# Bounds from the two-particle reduced Hamiltonian: 8 electrons in 6 orbitals of formyl fluoride with its C–H bond stretched to 1.25 Å

Formyl fluoride (CHFO, SMILES O=CF), with its C–H bond stretched from 1.10 to 1.25 Å. Bond lengths in Å: C–F 1.34. We keep 8 electrons in 6 localized RHF/def2-SVP orbitals, and freeze the other 16. Filled in the mean field: 1 = σ(C–F), 2 = sp(F), 3 = σ(C–H), 4 = p(O). Empty: 5 = σ*(C–F), 6 = σ*(C–H). Only the repulsion integrals that round to at least 30 millihartree in size are kept, and the mean field of the others is included in h.

H = Σ h_pq E_pq + ½ Σ (pq|rs) (E_pq E_rs − δ_qr E_ps), where E_pq = a†_p↑ a_q↑ + a†_p↓ a_q↓. It is defined by these rounded integrals, in units of 10 millihartree, with h_pq = h_qp and (pq|rs) = (qp|rs) = (rs|pq). Any others are zero.
h11 = −487, h22 = −452, h33 = −333, h44 = −299, h55 = −332, h66 = −261, h12 = −44, h13 = −16, h14 = 9, h15 = 28, h16 = 7, h23 = −1, h25 = 9, h26 = −3, h34 = −7, h35 = −15, h36 = −41, h45 = 20, h46 = −1, h56 = −13
(11|11) = 95, (11|22) = 65, (11|33) = 39, (11|44) = 31, (11|55) = 71, (11|66) = 39, (22|22) = 100, (22|33) = 26, (22|44) = 23, (22|55) = 51, (22|66) = 27, (33|33) = 67, (33|44) = 31, (33|55) = 43, (33|66) = 61, (44|44) = 73, (44|55) = 39, (44|66) = 32, (55|55) = 65, (55|66) = 43, (66|66) = 61
(15|15) = 17, (25|25) = 3, (36|36) = 16, (45|45) = 5, (56|56) = 3
(11|12) = 5, (11|13) = 3, (11|15) = −14, (11|16) = −4, (11|25) = −6, (11|35) = 5, (11|36) = 9, (11|45) = −7, (11|56) = 5, (22|15) = −18, (22|16) = −4, (22|25) = 6, (22|26) = 3, (22|35) = 3, (22|36) = 4, (22|45) = −5, (22|56) = 5, (33|15) = 7, (33|16) = 3, (33|25) = −3, (33|36) = 3, (33|45) = −3, (33|46) = 4, (44|15) = 5, (44|36) = 6, (44|45) = 10, (44|46) = −7, (44|56) = −5, (55|25) = −5, (55|36) = 12, (55|45) = −5, (66|15) = 6, (66|16) = 3, (66|25) = −3, (66|45) = −3, (66|46) = 4
(12|15) = −3, (14|15) = −3, (15|16) = 3, (15|36) = 3, (45|46) = −3

Proved bounds are rounded outwards, and the gaps between them come from the printed numbers. Means, estimates and other approximate numbers below are rounded one at a time, so a list of them can miss its exact total in the last digit, and one that shows as zero may just be small. The bounds and gains that are used to compare choices come from unrounded coefficients, so a proof with rounded ones can differ from them. Choices that are combined are tuned again together, so their gains do not simply add.

The aim is to bound the lowest energy E of 8 electrons from below, with a proof that diagonalizes only a two-particle matrix.

## A trial state

H is small enough to diagonalize numerically, so we use the ground state and its energy to choose a short trial state, allowing up to nine configurations and 36 determinants in all. For an upper bound, mix these configurations, where |222↑↓0⟩ means a†_1↑ a†_1↓ a†_2↑ a†_2↓ a†_3↑ a†_3↓ a†_4↑ a†_5↓ acting on the vacuum, and so on:
φ1 = |222200⟩
φ2 = |220202⟩
φ3 = |022220⟩
φ4 = |222↑↓0⟩ − |222↓↑0⟩
φ5 = |222020⟩
φ6 = |2220↑↓⟩ − |2220↓↑⟩
φ7 = |↑2↑2↓↓⟩ − |↑2↓2↓↑⟩ − |↓2↑2↑↓⟩ + |↓2↓2↑↑⟩
φ8 = |0222↑↓⟩ − |0222↓↑⟩
φ9 = |↑↓2220⟩ − |↓↑2220⟩
The determinant |222200⟩ has the energy −2·487 − 2·452 − 2·333 − 2·299 + 95 + 100 + 67 + 73 + 4·65 + 4·39 + 4·31 + 4·26 + 4·23 + 4·31 = −1947. By the Slater–Condon rules, the lower triangle of ⟨φi|H + 1947|φj⟩ is
φ1: 0
φ2: 16, 146
φ3: 17, 0, 256
φ4: 6, 0, 6, 156
φ5: 5, 0, 0, −24, 206
φ6: −6, 0, 0, 14, 8, 372
φ7: −12, −12, −12, 0, 0, 0, 882
φ8: 6, 0, −20, 0, 0, 0, −32, 548
φ9: 0, 0, −88, 0, 0, 0, 0, 0, 508
Take ψ = 100 φ1 − 11 φ2 − 7 φ3 − 4 φ4 − 3 φ5 + 2 φ6 + φ7 − φ8 − φ9. Then ⟨ψ|H + 1947|ψ⟩ = −36390 and ⟨ψ|ψ⟩ = 10227, so E ≤ −1947 − 36390/10227 ≤ −1950.55.

## Putting every pair in the lowest pair state

Each of N particles belongs to N − 1 pairs, so H is the sum over all pairs of M/(N − 1), where M = h(1) + h(2) + (N − 1) v(1, 2) is Coleman's reduced Hamiltonian for two particles, and v is the repulsion. If M's lowest eigenvalue is m, then M − m is a sum of projectors on pair states, each of which contributes the square of an operator that removes a pair. There are N(N − 1)/2 pairs, so E ≥ N m/2.

Write s12 for the singlet pair state of orbitals 1 and 2, t12 for their triplets, and so on. The diagonal of M is 2 h_pp + (N − 1)(pp|pp) for s_pp, and h_pp + h_qq + (N − 1)((pp|qq) ± (pq|pq)) for s_pq and t_pq. All eigenvalues below include the off-diagonal elements too, and were bounded in exact arithmetic.

With N = 8 electrons, the diagonal is
s11 −309, s12 −484, s13 −547, s14 −569, s15 −203, s16 −475, s22 −204, s23 −603, s24 −590, s25 −406, s26 −524, s33 −197, s34 −415, s35 −364, s36 −55, s44 −87, s45 −323, s46 −336, s55 −209, s56 −271, s66 −95
t12 −484, t13 −547, t14 −569, t15 −441, t16 −475, t23 −603, t24 −590, t25 −448, t26 −524, t34 −415, t35 −364, t36 −279, t45 −393, t46 −336, t56 −313
Its lowest singlet and triplet eigenvalues are at least −641.67 and −641.25, so E ≥ −4·641.67 = −2566.68.

The same can be done with the 4 holes. The completely filled state has the energy −1471. Holes repel each other as electrons do, and their one-particle matrix is minus the Fock matrix of that state, h′_pq = −h_pq − Σ_r (2 (pq|rr) − (pr|rq)):
h′11 = −81, h′22 = −29, h′33 = −118, h′44 = −81, h′55 = −199, h′66 = −185, h′12 = 39, h′13 = 13, h′14 = −9, h′15 = −14, h′16 = −4, h′23 = 1, h′25 = 11, h′34 = 7, h′35 = −1, h′36 = −24, h′45 = 8, h′46 = −4, h′56 = 3

With N = 4 holes, the diagonal is
s11 123, s12 85, s13 −82, s14 −69, s15 −16, s16 −149, s22 242, s23 −69, s24 −41, s25 −66, s26 −133, s33 −35, s34 −106, s35 −188, s36 −72, s44 57, s45 −148, s46 −170, s55 −203, s56 −246, s66 −187
t12 85, t13 −82, t14 −69, t15 −118, t16 −149, t23 −69, t24 −41, t25 −84, t26 −133, t34 −106, t35 −188, t36 −168, t45 −178, t46 −170, t56 −264
Its lowest singlet and triplet eigenvalues are at least −250.54 and −266.8, so E ≥ −1471 − 2·266.8 = −2004.6.

Holes do better, so go on with holes. The bound is still about 54.1 below the upper bound.

## Limits on how the pairs can be distributed

From now on let s12 and t12 also stand for the mean numbers of hole pairs in those states, and n1 for the mean number of holes in orbital 1. Counting pairs gives 3 n1 = 2 s11 + Σ_q (s1q + t1q), over q ≠ 1. The bound lets all 6 pairs sit in one state, which fermions can't do. None of these quantities can be negative:
- 3 − Σ s, summed over all singlet states, which is half the excess of the total spin squared over its least value.
- 1 − n_p + s_pp, 2 − n_p − n_q + 2 s_pq and 6 − 3 n_p − 3 n_q + 2 t_pq, from squaring the operators that add a pair of holes (the D condition).
- n_p − 2 s_pp, n_p + s_pq − t_pq and 3 n_p − 3 s_pq − t_pq, from squaring the operators that flip a spin in p, or move a particle from p to q without or with a spin matrix (the G condition).
Subtracting any positive multiples of them from H only lowers it, and changes only the diagonal of M and a constant. Subtracting x s_pq or x t_pq lowers that element by 3x, and subtracting x n_p lowers each element by x for each of its particles in p.

Optimizing all 103 quantities together shows that they could raise the bound to about −1968.05 (computed, not proved), and we look for a short proof that comes close to that. We add a few quantities at a time, and stop when the rest would close little of the gap to the upper bound.

## Round 1

The bound so far would be reached by about these numbers of pairs, after sharing out any under 0.1 among the rest:
t35 = 0.15, t56 = 5.85
They imply n ≈ (0.00, 0.00, 0.05, 0.00, 2.00, 1.95), against (0.01, 0.00, 0.02, 0.01, 1.98, 1.97) in ψ. By itself a quantity can help only if it is negative for these numbers, and it can be used most heavily if it is nearly zero in ψ. Each table has a selection of the quantities not yet subtracted. Of those that are clearly negative, it has up to seven that are most negative compared with their effect on M, and any with Σ s. Of those that are clearly positive, it has the one that is smallest in ψ. The last column is what each quantity would add alone, with the best multiples (computed, not proved).

| quantity | for these numbers | in ψ | gain |
| --- | --- | --- | --- |
| 3 − Σ s | 3.00 | 0.00 | 0.0 |
| 1 − n5 + s55 | −1.00 | 0.01 | 25.4 |
| 1 − n6 + s66 | −0.95 | 0.01 | 26.6 |
| 2 − n3 − n5 + 2 s35 | −0.05 | 0.02 | 0.6 |
| n3 + s35 − t35 | −0.10 | 0.00 | 1.1 |
| 2 − n5 − n6 + 2 s56 | −1.95 | 0.00 | 5.5 |
| n5 + s56 − t56 | −3.85 | 0.03 | 10.7 |
| n6 + s56 − t56 | −3.90 | 0.02 | 10.9 |

Optimizing these together, and leaving out those that add little, leads us to subtract
12.2(3 − Σ s) + 39.4(1 − n5 + s55) + 11.2(2 − n3 − n5 + 2 s35) + 8.5(n6 + s56 − t56)

This leaves the constant 98.4 to pay, and the diagonal of M becomes
s11 159.6, s12 121.6, s13 −34.2, s14 −32.4, s15 71.2, s16 −120.9, s22 278.6, s23 −21.2, s24 −4.4, s25 21.2, s26 −104.9, s33 24, s34 −58.2, s35 −156.8, s36 −32.7, s44 93.6, s45 −60.8, s46 −141.9, s55 −183.4, s56 −192.8, s66 −167.4
t12 85, t13 −70.8, t14 −69, t15 −67.4, t16 −157.5, t23 −57.8, t24 −41, t25 −33.4, t26 −141.5, t34 −94.8, t35 −126.2, t36 −165.3, t45 −127.4, t46 −178.5, t56 −196.4
Its lowest singlet and triplet eigenvalues are at least −199.63 and −199.67, so E ≥ −1471 − 2·199.67 − 98.4 = −1968.74.

## Where the slack is

As we saw, all the quantities together give about −1968.05. They only change the diagonal of M. The full D, Q and G conditions, whose squares also mix different orbitals, would give about −1950.84 with the same limit on the spin (both computed, not proved).

The lower bound is at most 18.19 below the upper bound. Evaluating each nonnegative part in ψ shows where that slack lies.

| part | slack |
| --- | --- |
| 12.2(3 − Σ s) | 0.00 |
| 39.4(1 − n5 + s55) | 0.23 |
| 11.2(2 − n3 − n5 + 2 s35) | 0.18 |
| 8.5(n6 + s56 − t56) | 0.14 |
| the pairs above the lowest eigenvalue of M | 17.63 |
| rounding of the total and of the rows above | 0.01 |

## Result

So −1968.74 ≤ E ≤ −1950.55 is proved for this Hamiltonian. The window is 18.19 wide (about 182 millihartree). Diagonalizing in floating point gives E ≈ −1950.77, which isn't part of the proof.

# The same method for 6 electrons in 5 orbitals of the singlet [C]=C=O with its C1–C2 bond stretched to 1.80 Å

The singlet C₂O (SMILES [C]=C=O, with its heavy atoms numbered from the left), with its C1–C2 bond stretched from 1.32 to 1.80 Å. It lies along z. We keep 6 electrons in 5 delocalized RHF/cc-pVDZ orbitals, named by their main parts, and freeze the other 14. Filled in the mean field: 1 = s(C1) + σ(C1–C2), 2 = s(C1) − σ(C1–C2), 3 = πx(C1–C2). Empty: 4 = py(C1), 5 = σ*(C1–C2).

H = Σ h_pq E_pq + ½ Σ (pq|rs) (E_pq E_rs − δ_qr E_ps), where E_pq = a†_p↑ a_q↑ + a†_p↓ a_q↓. It is defined by these rounded integrals, in units of 10 millihartree, with h_pq = h_qp and (pq|rs) = (qp|rs) = (rs|pq). Any others are zero.
h11 = −302, h22 = −263, h33 = −248, h44 = −260, h55 = −252, h12 = −7, h15 = −24, h25 = 1
(11|11) = 54, (11|22) = 46, (11|33) = 45, (11|44) = 47, (11|55) = 53, (22|22) = 48, (22|33) = 44, (22|44) = 48, (22|55) = 49, (33|33) = 48, (33|44) = 49, (33|55) = 49, (44|44) = 62, (44|55) = 53, (55|55) = 60
(12|12) = 12, (13|13) = 7, (14|14) = 6, (15|15) = 9, (23|23) = 5, (24|24) = 6, (25|25) = 10, (34|34) = 3, (35|35) = 3, (45|45) = 3
(11|12) = −4, (11|15) = 4, (11|25) = 5, (22|12) = 3, (22|25) = −2, (33|12) = 6, (33|15) = 6, (33|25) = −2, (44|12) = 10, (44|15) = 8, (44|25) = −5, (55|12) = 3, (55|15) = 7, (55|25) = −1
(12|15) = 5, (12|25) = −9, (13|23) = 4, (13|35) = 2, (14|24) = 6, (14|45) = 2, (15|25) = −1, (23|35) = 1, (24|45) = 1

The aim is to bound the lowest energy E of 6 electrons from below, with a proof that diagonalizes only a two-particle matrix.

## A trial state

H is small enough to diagonalize numerically, so we use the ground state and its energy to choose a short trial state, allowing up to nine configurations and 36 determinants in all. For an upper bound, mix these configurations, where |22↑↑0⟩ means a†_1↑ a†_1↓ a†_2↑ a†_2↓ a†_3↑ a†_4↑ acting on the vacuum, and so on:
φ1 = |22↑↑0⟩
φ2 = |20↑↑2⟩
φ3 = |2↑↑↑↓⟩ + |2↑↓↑↑⟩ − 2|2↓↑↑↑⟩
φ4 = |02↑↑2⟩
φ5 = |↑2↑↑↓⟩ − |↑2↑↓↑⟩ − |↑2↓↑↑⟩ + |↓2↑↑↑⟩
The determinant |22↑↑0⟩ has the energy −2·302 − 2·263 − 248 − 260 + 54 + 48 + 4·46 + 2·45 + 2·47 + 2·44 + 2·48 + 49 − 2·12 − 7 − 6 − 5 − 6 − 3 = −986. By the Slater–Condon rules, the lower triangle of ⟨φi|H + 986|φj⟩ is
φ1: 0
φ2: 10, 93
φ3: −14, −7, 303
φ4: 9, 12, −15, 149
φ5: 8, 0, −26, −8, 284
Take ψ = 50 φ1 − 5 φ2 + 2 φ3 − 2 φ4 − φ5. Then ⟨ψ|H + 986|ψ⟩ = −5411 and ⟨ψ|ψ⟩ = 2557, so E ≤ −986 − 5411/2557 ≤ −988.11.

## Putting every pair in the lowest pair state

All eigenvalues below include the off-diagonal elements too, and were bounded in exact arithmetic.

With N = 6 electrons, the diagonal is
s11 −334, s12 −275, s13 −290, s14 −297, s15 −244, s22 −286, s23 −266, s24 −253, s25 −220, s33 −256, s34 −248, s35 −240, s44 −210, s45 −232, s55 −204
t12 −395, t13 −360, t14 −357, t15 −334, t23 −316, t24 −313, t25 −320, t34 −278, t35 −270, t45 −262
Its lowest singlet and triplet eigenvalues are at least −406.09 and −400.76, so E ≥ −3·406.09 = −1218.27.

The same can be done with the 4 holes. The completely filled state has the energy −574. Holes repel each other as electrons do, and their one-particle matrix is minus the Fock matrix of that state, h′_pq = −h_pq − Σ_r (2 (pq|rr) − (pr|rq)):
h′11 = −100, h′22 = −126, h′33 = −156, h′44 = −178, h′55 = −191, h′12 = −21, h′15 = −20, h′25 = 13

With N = 4 holes, the diagonal is
s11 −38, s12 −52, s13 −100, s14 −119, s15 −105, s22 −108, s23 −135, s24 −142, s25 −140, s33 −168, s34 −178, s35 −191, s44 −170, s45 −201, s55 −202
t12 −124, t13 −142, t14 −155, t15 −159, t23 −165, t24 −178, t25 −200, t34 −196, t35 −209, t45 −219
Its lowest singlet and triplet eigenvalues are at least −215.56 and −219.75, so E ≥ −574 − 2·219.75 = −1013.5.

Holes do better, so go on with holes. The bound is still about 25.4 below the upper bound.

## Limits on how the pairs can be distributed

From now on let s12 and t12 also stand for the mean numbers of hole pairs in those states, and n1 for the mean number of holes in orbital 1. Counting pairs gives 3 n1 = 2 s11 + Σ_q (s1q + t1q), over q ≠ 1. None of these quantities can be negative:
- 3 − Σ s, summed over all singlet states, which is half the excess of the total spin squared over its least value.
- 1 − n_p + s_pp, 2 − n_p − n_q + 2 s_pq and 6 − 3 n_p − 3 n_q + 2 t_pq, from squaring the operators that add a pair of holes (the D condition).
- n_p − 2 s_pp, n_p + s_pq − t_pq and 3 n_p − 3 s_pq − t_pq, from squaring the operators that flip a spin in p, or move a particle from p to q without or with a spin matrix (the G condition).
Subtracting x s_pq or x t_pq lowers that element by 3x, and subtracting x n_p lowers each element by x for each of its particles in p.

Optimizing all 71 quantities together shows that they could raise the bound to about −995.23 (computed, not proved), and we look for a short proof that comes close to that.

## Round 1

The bound so far would be reached by about these numbers of pairs, after sharing out any under 0.1 among the rest:
t45 = 6
They imply n ≈ (0.00, 0.00, 0.00, 2.00, 2.00), against (0.00, 0.03, 1.00, 1.00, 1.97) in ψ. The last column is what each quantity would add alone, with the best multiples (computed, not proved).

| quantity | for these numbers | in ψ | gain |
| --- | --- | --- | --- |
| 1 − n3 + s33 | 1.00 | 0.00 | 0.0 |
| 1 − n4 + s44 | −1.00 | 0.00 | 4.2 |
| 1 − n5 + s55 | −1.00 | 0.01 | 2.2 |
| 2 − n4 − n5 + 2 s45 | −2.00 | 0.01 | 5.8 |
| n4 + s45 − t45 | −4.00 | 0.01 | 8.4 |
| n5 + s45 − t45 | −4.00 | 0.98 | 4.4 |

Optimizing these together, and leaving out those that add little, leads us to subtract
0.8(2 − n4 − n5 + 2 s45) + 2.1(n4 + s45 − t45)

This leaves the constant 1.6 to pay, and the diagonal of M becomes
s11 −38, s12 −52, s13 −100, s14 −120.3, s15 −104.2, s22 −108, s23 −135, s24 −143.3, s25 −139.2, s33 −168, s34 −179.3, s35 −190.2, s44 −172.6, s45 −212.6, s55 −200.4
t12 −124, t13 −142, t14 −156.3, t15 −158.2, t23 −165, t24 −179.3, t25 −199.2, t34 −197.3, t35 −208.2, t45 −213.2
Its lowest singlet and triplet eigenvalues are at least −214.14 and −214.12, so E ≥ −574 − 2·214.14 − 1.6 = −1003.88.

## Round 2

The bound so far would be reached by about these numbers of pairs, after sharing out any under 0.1 among the rest:
s22 = 0.26, s45 = 0.91, s55 = 2.98, t45 = 1.85
They imply n ≈ (0.00, 0.17, 0.00, 0.92, 2.91).

| quantity | for these numbers | in ψ | gain |
| --- | --- | --- | --- |
| 3 − Σ s | −1.15 | 1.00 | 0.9 |
| 1 − n3 + s33 | 1.00 | 0.00 | 0.0 |
| n5 − 2 s55 | −3.05 | 0.01 | 1.0 |
| 6 − 3 n1 − 3 n5 + 2 t15 | −2.72 | 0.09 | 1.6 |
| 6 − 3 n2 − 3 n5 + 2 t25 | −3.24 | 0.02 | 1.7 |
| 6 − 3 n3 − 3 n5 + 2 t35 | −2.72 | 0.05 | 1.6 |
| 6 − 3 n4 − 3 n5 + 2 t45 | −1.78 | 0.05 | 0.8 |
| 3 n4 − 3 s45 − t45 | −1.82 | 0.05 | 6.4 |

Optimizing these together with the ones subtracted earlier, and leaving out those that add little, leads us to subtract, in all,
1.7(6 − 3 n2 − 3 n5 + 2 t25) + 4.7(n4 + s45 − t45) + 1.7(3 n4 − 3 s45 − t45)

This leaves the constant 10.2 to pay, and the diagonal of M becomes
s11 −38, s12 −46.9, s13 −100, s14 −128.8, s15 −99.9, s22 −97.8, s23 −129.9, s24 −146.7, s25 −129.8, s33 −168, s34 −187.8, s35 −185.9, s44 −189.6, s45 −204.5, s55 −191.8
t12 −118.9, t13 −142, t14 −164.8, t15 −153.9, t23 −159.9, t24 −182.7, t25 −200, t34 −205.8, t35 −203.9, t45 −204.5
Its lowest singlet and triplet eigenvalues are at least −205.93 and −205.99, so E ≥ −574 − 2·205.99 − 10.2 = −996.18.

## Where the slack is

As we saw, all the quantities together give about −995.23. They only change the diagonal of M. The full D, Q and G conditions, whose squares also mix different orbitals, would give about −988.77 with the same limit on the spin (both computed, not proved).

The lower bound is at most 8.07 below the upper bound.

| part | slack |
| --- | --- |
| 1.7(6 − 3 n2 − 3 n5 + 2 t25) | 0.03 |
| 4.7(n4 + s45 − t45) | 0.07 |
| 1.7(3 n4 − 3 s45 − t45) | 0.09 |
| the pairs above the lowest eigenvalue of M | 7.87 |
| rounding of the total and of the rows above | 0.01 |

## Result

So −996.18 ≤ E ≤ −988.11 is proved for this Hamiltonian. The window is 8.07 wide (about 81 millihartree). Diagonalizing in floating point gives E ≈ −988.20, which isn't part of the proof.